Lower bounds from smaller clusters, for charges (−2, +2, −1, −2, +3) of masses (3, 2, 1.5, 1.5, 1)

Five point charges move in continuous three-dimensional space, with H = Σ pᵢ²/2mᵢ + Σᵢ<ⱼ qᵢqⱼ/rᵢⱼ and ħ = 1. Particles 1 to 5 have charges −2, +2, −1, −2, +3 and masses 3, 2, 1.5, 1.5, 1. E is the bottom of the spectrum, at zero total momentum. Labels such as 12 name groups of particles. Bound E by splitting H.

Bounds are rounded outwards (lower ones down, upper ones up), with each ν in the sums over pairs rounded down. Gaps, and percentages of them, come from the printed numbers.

If H is split into pieces, E is at least the sum of their ground energies. An attraction −g/r with kinetic energy νk²/2, where the momentum k is conjugate to the separation, has the ground energy −g²/(2ν). An isolated pair has ν = 1/mᵢ + 1/mⱼ:
attracting pairs | g | ν | energy alone
12 | 4 | 5/6 | −9.6
15 | 6 | 4/3 | −13.5
23 | 2 | 7/6 | −12/7
24 | 4 | 7/6 | −48/7
35 | 3 | 5/3 | −2.7
45 | 6 | 5/3 | −10.8

Drop the repulsions (13, 14, 25, 34) and divide each particle's kinetic energy equally among its attractions. Rounded down, the pairs get ν₁₂ = 1/3; ν₁₅ = ν₂₃ = ν₂₄ = 0.5; ν₃₅ = ν₄₅ = 2/3, so E ≥ −½[16/(1/3) + 36/0.5 + 4/0.5 + 16/0.5 + 9/(2/3) + 36/(2/3)] = −113.750. Better, particle 1 gives 0.55 to 12 and 0.45 to 15; 2 gives 0.64 to 12 and 0.36 to 24; 3 gives 0.4 to 23 and 0.6 to 35; 4 gives 0.48 to 24 and 0.52 to 45; 5 gives 0.6 to 15 and 0.4 to 45. Then ν₁₂ = 0.5033; ν₁₅ = 0.75; ν₂₃ = 4/15; ν₂₄ = 0.5; ν₃₅ = 0.4; ν₄₅ = 0.7466, and E ≥ −½[16/0.5033 + 36/0.75 + 4/(4/15) + 16/0.5 + 9/0.4 + 36/0.7466] ≥ −98.755.

At zero total momentum p₁ can be eliminated, and any combination Σcₙpₙ with cⱼ − cᵢ = 1 (and c₁ = 0) is conjugate to the separation of i and j. A semidefinite program picks
k₁₂ = p₂ + 0.458p₃ + 0.49p₄ + 0.305p₅, ν₁₂ = 0.619
k₁₅ = 0.265p₂ + 0.386p₃ + 0.448p₄ + p₅, ν₁₅ = 0.995
k₂₃ = −0.215p₂ + 0.785p₃ − 0.001p₄ + 0.055p₅, ν₂₃ = 0.491
k₂₄ = −0.372p₂ + 0.021p₃ + 0.628p₄ + 0.153p₅, ν₂₄ = 0.724
k₃₅ = −0.057p₂ − 0.739p₃ + 0.01p₄ + 0.261p₅, ν₃₅ = 0.762
k₄₅ = −0.126p₂ − 0.029p₃ − 0.569p₄ + 0.431p₅, ν₄₅ = 1.126
To three decimals, Σνk² is 0.832p₂² + 0.998p₃² + 0.998p₄² + 1.332p₅² + 0.666p₂·p₃ + 0.665p₂·p₄ + 0.666p₂·p₅ + 0.666p₃·p₄ + 0.666p₃·p₅ + 0.667p₄·p₅, and twice the kinetic energy is 0.833p₂² + p₃² + p₄² + 1.333p₅² + 0.667p₂·p₃ + 0.667p₂·p₄ + 0.667p₂·p₅ + 0.667p₃·p₄ + 0.667p₃·p₅ + 0.667p₄·p₅. Unrounded, the latter minus the former is positive semidefinite. So E ≥ −½[16/0.619 + 36/0.995 + 4/0.491 + 16/0.724 + 9/0.762 + 36/1.126] ≥ −68.029.

A triple can also keep part of a repulsion. Each takes a positive part of the kinetic form, which fixes its three ν (rounded here, with their shares of the isolated values; the rest of each is spent in triples that lack that pair). Its energy is at least inf (hφ)/φ for its Hamiltonian h and any φ > 0 (Barta). Here log φ is a polynomial of 255 terms in compactified distances, and Bernstein expansions verify the infimum. With optimized shares:
125: potential −2.68/r₁₂ − 2.76/r₁₅ + 3.06/r₂₅, with ν₁₂ = 0.4857 (58%), ν₁₅ = 0.5151 (39%), ν₂₅ = 0.1543 (10%). Its pair 15 alone would have −7.394, and the triple is above −7.4856.
123: potential −0.48/r₁₂ − 0.88/r₂₃ + 0.72/r₁₃, with ν₁₂ = 0.1052 (13%), ν₂₃ = 0.3052 (26%), ν₁₃ = 0.0802 (8.0%). Its pair 23 alone would have −1.269, and the triple is above −1.2764.
124: potential −0.84/r₁₂ − 1/r₂₄ + 1.04/r₁₄, with ν₁₂ = 0.1817 (22%), ν₂₄ = 0.2471 (21%), ν₁₄ = 0.0146 (1.5%). Its pair 24 alone would have −2.023, and the triple is above −2.0720.
234: potential −0.92/r₂₃ − 0.64/r₂₄ + 0.86/r₃₄, with ν₂₃ = 0.3169 (27%), ν₂₄ = 0.1644 (14%), ν₃₄ = 0.0671 (5.0%). Its pair 23 alone would have −1.335, and the triple is above −1.3450.
235: potential −0.2/r₂₃ − 0.21/r₃₅ + 0.12/r₂₅, with ν₂₃ = 0.1191 (10%), ν₃₅ = 0.1268 (7.6%), ν₂₅ = 0.0012 (0.080%). Its pair 35 alone would have −0.1739, and the triple is above −0.2898.
245: potential −2.36/r₂₄ − 2.34/r₄₅ + 2.82/r₂₅, with ν₂₄ = 0.5945 (51%), ν₄₅ = 0.5845 (35%), ν₂₅ = 0.0127 (0.85%). Its pair 45 alone would have −4.684, and the triple is above −4.7108.
135: potential −0.9/r₁₅ − 1.56/r₃₅ + 1.28/r₁₃, with ν₁₅ = 0.2174 (16%), ν₃₅ = 0.5533 (33%), ν₁₃ = 0.1224 (12%). Its pair 35 alone would have −2.199, and the triple is above −2.2139.
145: potential −2.34/r₁₅ − 2.82/r₄₅ + 2.96/r₁₄, with ν₁₅ = 0.5206 (39%), ν₄₅ = 0.7095 (43%), ν₁₄ = 0.0346 (3.5%). Its pair 45 alone would have −5.604, and the triple is above −5.6355.
345: potential −1.23/r₃₅ − 0.84/r₄₅ + 1.14/r₃₄, with ν₃₅ = 0.4305 (26%), ν₄₅ = 0.2168 (13%), ν₃₄ = 0.0866 (6.5%). Its pair 35 alone would have −1.757, and the triple is above −1.7712.
So E ≥ −7.4856 − 1.2764 − 2.0720 − 1.3450 − 0.2898 − 4.7108 − 2.2139 − 5.6355 − 1.7712 ≥ −26.801.

From above, 300 correlated Gaussians give E ≤ −21.882, in ball arithmetic. Relative to that energy:
pieces | E ≥ | gap | seconds
pairs, equal shares | −113.750 | 420% | –
pairs, tuned shares | −98.755 | 351% | –
pairs, mixed momenta | −68.029 | 211% | 0.04
triples | −26.801 | 22% | 190
Thus −26.801 ≤ E ≤ −21.882, from the row for triples. Triples close 89% of the gap that pairs leave.

The rest is uncertified. The triples' own trial energies add up to −26.595, so up to about 4.2% of their gap comes from bounding them, and the rest from the splitting. With the repulsions dropped, the best triples would give about −65.8. In the Gaussian state the repulsion is 2.24 (13), 7.96 (14), 10.8 (25) and 2.12 (34), or 50% of the pairs' gap of 46.147. Each triple's mean in that state exceeds its bound. The last column is the loss, relative to |E|, of the best splitting without that triple and its copies.
triple | mean | excess, over all copies | loss without it
125 | −6.7125 | 0.7731 | 22%
123 | −0.9641 | 0.3123 | 1.5%
124 | −1.6198 | 0.4522 | 5.3%
234 | −0.9277 | 0.4173 | 1.6%
235 | −0.1570 | 0.1328 | under 0.5%
245 | −3.7879 | 0.9229 | 18%
135 | −1.7171 | 0.4968 | 5.4%
145 | −4.7034 | 0.9321 | 28%
345 | −1.2934 | 0.4778 | 4.2%

The relaxations' optimal ⟨1/r⟩, beside the Gaussian state's:
pairs | coupling | pairs' optimum | triples' optimum | Gaussians
12 | −4 | 6.46 | 3.6 | 3.28
13 | +2 | dropped | 1.1 | 1.12
14 | +4 | dropped | 1.5 | 1.99
15 | −6 | 6.03 | 3.4 | 3.39
23 | −2 | 4.07 | 1.8 | 1.17
24 | −4 | 5.52 | 2.7 | 2.59
25 | +6 | dropped | 1.3 | 1.80
34 | +2 | dropped | 0.89 | 1.06
35 | −3 | 3.94 | 1.8 | 1.18
45 | −6 | 5.33 | 2.8 | 2.86